A one-dimensional mixture of two Bose gases and one Fermi gas with contact repulsion

Spinless particles fill an infinite line, with ħ = 1, total density 1 and pair potentials λc δ(x − x′). We bound the ground-state energy per particle, E, at λ = 0.05, 0.2, 0.5 and 10.

Species | Density | Mass | c with A | c with B | c with C
A (boson) | 0.6 | 1 | 5 | 3 | 3
B (boson) | 0.2 | 1 | 3 | 3 | 2
C (fermion) | 0.2 | 1 | 3 | 2 | –

Bounds on E and e(γ) are rounded outwards (lower ones down, upper ones up). Gaps come from the printed numbers.

A Lieb–Liniger gas of density n, inverse mass μ and coupling g has the energy density μn³e(γ)/2, with γ = g/(μn). Here e rises from γ at weak coupling to π²/3, and is enclosed from its integral equation, at the unrounded γ. The lowest state of any symmetry is bosonic, so this is a lower bound for any set of species that share μ and g. Split H into such pieces, where the μ's of those that hold a species add to at most its 1/mass, and the g's of those that hold a pair to at most its λc. The pieces' energies add to a lower bound. Like fermions never meet, so their coupling counts as ∞.

λ | Piece | n | μ | g | γ | e(γ) ≥ | Energy
0.05 | ABC | 1 | 0.29 | 0.1 | 0.345 | 0.26653 | 0.03865
0.05 | AB | 0.8 | 0.34 | 0.05 | 0.184 | 0.15255 | 0.01328
0.05 | AC | 0.8 | 0.11 | 0.05 | 0.568 | 0.40708 | 0.01146
0.05 | A | 0.6 | 0.26 | 0.05 | 0.321 | 0.25011 | 0.00702
0.05 | C | 0.2 | 0.6 | ∞ | ∞ | 3.2898 | 0.00790
So E ≥ 0.0783.
0.2 | ABC | 1 | 0.48 | 0.4 | 0.833 | 0.55472 | 0.13313
0.2 | AB | 0.8 | 0.21 | 0.2 | 1.19 | 0.72902 | 0.03919
0.2 | AC | 0.8 | 0.17 | 0.2 | 1.47 | 0.85022 | 0.03700
0.2 | A | 0.6 | 0.14 | 0.2 | 2.38 | 1.1753 | 0.01777
0.2 | C | 0.2 | 0.35 | ∞ | ∞ | 3.2898 | 0.00461
So E ≥ 0.2317.
0.5 | ABC | 1 | 0.53 | 1 | 1.89 | 1.0103 | 0.2677
0.5 | AB | 0.8 | 0.2 | 0.5 | 3.13 | 1.3843 | 0.0709
0.5 | AC | 0.8 | 0.18 | 0.5 | 3.47 | 1.4688 | 0.0677
0.5 | A | 0.6 | 0.09 | 0.5 | 9.26 | 2.2555 | 0.0219
0.5 | C | 0.2 | 0.29 | ∞ | ∞ | 3.2898 | 0.0038
So E ≥ 0.432.
10 | ABC | 1 | 1 | 20 | 20.0 | 2.724 | 1.3620
So E ≥ 1.362. Unused coupling: AA 30, AB 10, AC 10, BB 10.

From above, a group of species shares one Lieb–Liniger wavefunction, with μ averaged over its particles and g over its pairs. Groups that overlap are independent, and add the mean field λc n n′ for each two of their species. Separate domains divide the line; n is then the density inside one, and its energy is weighted by its share.

λ | Group | Domain (share) | n | μ | g | γ | e(γ) ≤ | Energy
0.05 | AB | 1 (1) | 0.8 | 1 | 0.20625 | 0.258 | 0.2066 | 0.05289
0.05 | C | 1 (1) | 0.2 | 1 | ∞ | ∞ | 3.290 | 0.01316
Mean field adds 0.02200, so E ≤ 0.0881.
0.2 | AB | 1 (1) | 0.8 | 1 | 0.825 | 1.03 | 0.6544 | 0.16753
0.2 | C | 1 (1) | 0.2 | 1 | ∞ | ∞ | 3.290 | 0.01316
Mean field adds 0.08800, so E ≤ 0.2687.
0.5 | AB | 1 (1) | 0.8 | 1 | 33/16 | 2.58 | 1.236 | 0.3164
0.5 | C | 1 (1) | 0.2 | 1 | ∞ | ∞ | 3.290 | 0.0132
Mean field adds 0.2200, so E ≤ 0.550.
10 | AB | 1 (0.79) | 80/79 | 1 | 41.25 | 40.7 | 2.990 | 1.2265
10 | C | 2 (0.21) | 20/21 | 1 | ∞ | ∞ | 3.290 | 0.2984
So E ≤ 1.525.

Method | λ = 0.05 | λ = 0.2 | λ = 0.5 | λ = 10
E ≥, pieces of one species (0.02 s per λ) | 0.0490 | 0.1188 | 0.196 | 0.364
E ≥, pieces of up to two species (0.05 s) | 0.0719 | 0.2041 | 0.372 | 0.837
E ≥, pieces of up to three species (0.08 s) | 0.0783 | 0.2317 | 0.432 | 1.362
E ≤, all independent | 0.0891 | 0.2789 | 0.597 | 8.365
E ≤, one group | 1.6450 | 1.6450 | 1.645 | 1.645
E ≤, all apart | 0.1730 | 0.4057 | 0.681 | 1.530
E ≤, best grouping | 0.0881 | 0.2687 | 0.550 | 1.525
best gap/upper bound | 11% | 14% | 21% | 11%